The vertical singlet–triplet gap of 4-borylphenol, by partitioning

4-Borylphenol, C₆H₇BO, is the planar ring C(OH)–CH–CH–C(BH₂)–CH–CH, numbered 1 to 6 in that order, with O7 on C1 and B8 on C4. The ring atoms lie on a circle in the yz plane, with z pointing from its centre to C1 and numbers increasing from +z towards +y, and outside bonds are radial (120° angles within substituents, O–H turned towards the next ring atom). It has C1–C2 = 1.41, C2–C3 = 1.39, C3–C4 = 1.42, C4–C5 = 1.42, C5–C6 = 1.39, C6–C1 = 1.40, C1–O7 = 1.34, C4–B8 = 1.54, O–H = 0.97, C–H = 1.09 and B–H = 1.19 Å. Ĥ is the Coulomb Hamiltonian of 8 π electrons (48 more are frozen) in 8 orbitals: π₁² π₂² π₃² π₄² of Hartree–Fock (RHF) in cc-pVDZ, and the 4 virtual π combinations closest to the STO-3G space. Its rounded integrals define a finite-basis problem, not the continuum one. Energies are in mEh, with totals counted from E(RHF) = −330.844 Eh. The Fock levels are π₁ −601 (66% on O7), π₂ −481 (20% on C4), π₃ −347 (28% on C2), π₄ −318 (32% on C4), π₅ 159 (46% on B8), π₆ 237 (28% on C3), π₇ 316 (39% on B8) and π₈ 476 (24% on C4). Percentages are uncertified weights of orbitals on atoms and, below, of vectors in excitations i → a of the RHF determinant (only the largest are listed). The active orbitals are then relaxed to minimize the mean energy of the two states below (CASSCF), and keep their names.

Bound G = E(triplet) − E(singlet) between the lowest states of each spin in these orbitals (labels in Cs), from growing sets of perturbatively selected configurations. Bounds are rounded outwards. Widths are taken from the printed bounds; other table entries, intermediate steps and diagnostics use unrounded values.

As an exception, the bounds on G come from the printed bounds on the two energies. The Ritz bound U is rounded up.

Each set starts from the heaviest configuration in its spin's lowest state, as found by an untimed diagonalization. The kept configurations give a Ritz bound U, with residual r. Replacing Ĥ's block among the others by anything smaller gives a lower bound, as a small Schur complement. Two choices are a flat floor q, and a scaled diagonal U + κ(D − U), with D each configuration's mean energy. The best q and κ are found from that whole block, and proved by Cholesky factorizations. For small r, the scaled bound is usually about U − e₂/κ, where e₂ = Σr²/(D − U) is the second-order correction.

The singlet (1764 ¹A′ states) starts from RHF's occupations. Its largest second-order terms are 10.5 (π₃² → π₆²), 9.89 (π₃ π₄ → π₅ π₆) and 5.05 (π₄² → π₅²). With a residual norm of 226.57 and q = 104, the flat bound is 53.13 − √(50.87² + 226.57²) ≈ −179.1.
kept | ms | U | ‖r‖ | q | flat bound | e₂ | κ | scaled bound | state that limits κ
1 | 3000 | 2.3 | 227 | 104 | −179.1 | 66.9 | 0.23 | −149.8 | 36% π₃ → π₅
7 | 3300 | −25.3 | 196 | 104 | −179.5 | 38.6 | 0.27 | −134.1 | 33% π₃ → π₅
28 | 3100 | −53.3 | 133 | 104 | −144.4 | 14.4 | 0.31 | −99.2 | 31% π₃ → π₅
109 | 2700 | −67.2 | 66.3 | 104 | −126.3 | 2.59 | 0.32 | −76.8 | 30% π₃ → π₅
313 | 3400 | −69.8 | 31.1 | 157 | −119.8 | 0.479 | 0.43 | −71.1 | 27% π₄ → π₆
794 | 4400 | −70.374 | 5.06 | 428 | −70.436 | 0.0103 | 0.57 | −70.395 | 2.8% π₁² π₃ π₄ → π₅² π₈²
With 313 kept, the scaled bound is 0.71 under the uncertified −70.387, and the flat one 49. Plain U − e₂ is no bound: with 1 kept it gives −64.6, above that −70.387.

The triplet (2352 ³A′ states) starts from π₄ → π₅. Left outside is a state that is 81% π₃ → π₆, too low for a useful κ. With a residual norm of 226.89 and q = 102, the flat bound is 128.78 − √(26.78² + 226.89²) ≈ −99.7.
kept | ms | U | ‖r‖ | q | flat bound | e₂ | κ | scaled bound | state that limits κ
1 | 3200 | 155.6 | 227 | 102 | −99.7 | – | – | – | 81% π₃ → π₆
7 | 3300 | 135.6 | 217 | 105 | −110.2 | – | – | – | 57% π₃ → π₅
33 | 6400 | 96.4 | 172 | 105 | −92.5 | 30.9 | 0.04 | −75.3 | 54% π₃ → π₅
131 | 5700 | 68.0 | 94.3 | 148 | −39.9 | 6.49 | 0.25 | 15.1 | 36% π₄ → π₆
400 | 6400 | 61.0 | 39.1 | 276 | 6.1 | 0.864 | 0.39 | 33.3 | 19% π₃ π₄ → π₅²
1058 | 11000 | 59.925 | 8.67 | 416 | 59.612 | 0.0331 | 0.55 | 59.857 | 12% π₁ π₂ → π₅ π₆
With 400 kept, the scaled bound is 27 under the uncertified 59.888, and the flat one 54. Plain U − e₂ is no bound: with 33 kept it gives 65.5, above that 59.888. Ignoring the signs outside the kept 400, as Gershgorin's discs do, would cut κ from 0.39 to −1.28.

Row by row, with the better lower bound, G lies in [−102.0, 305.4], [−84.9, 269.7], [−22.0, 195.6], [82.3, 144.8], [103.1, 132.1] and [130.231, 130.320]. The last is [3.5437, 3.5462] eV, with a width of 0.068% of the uncertified |G| = 130.3 mEh. In this space the singlet is lower, as row 4 is the first to show.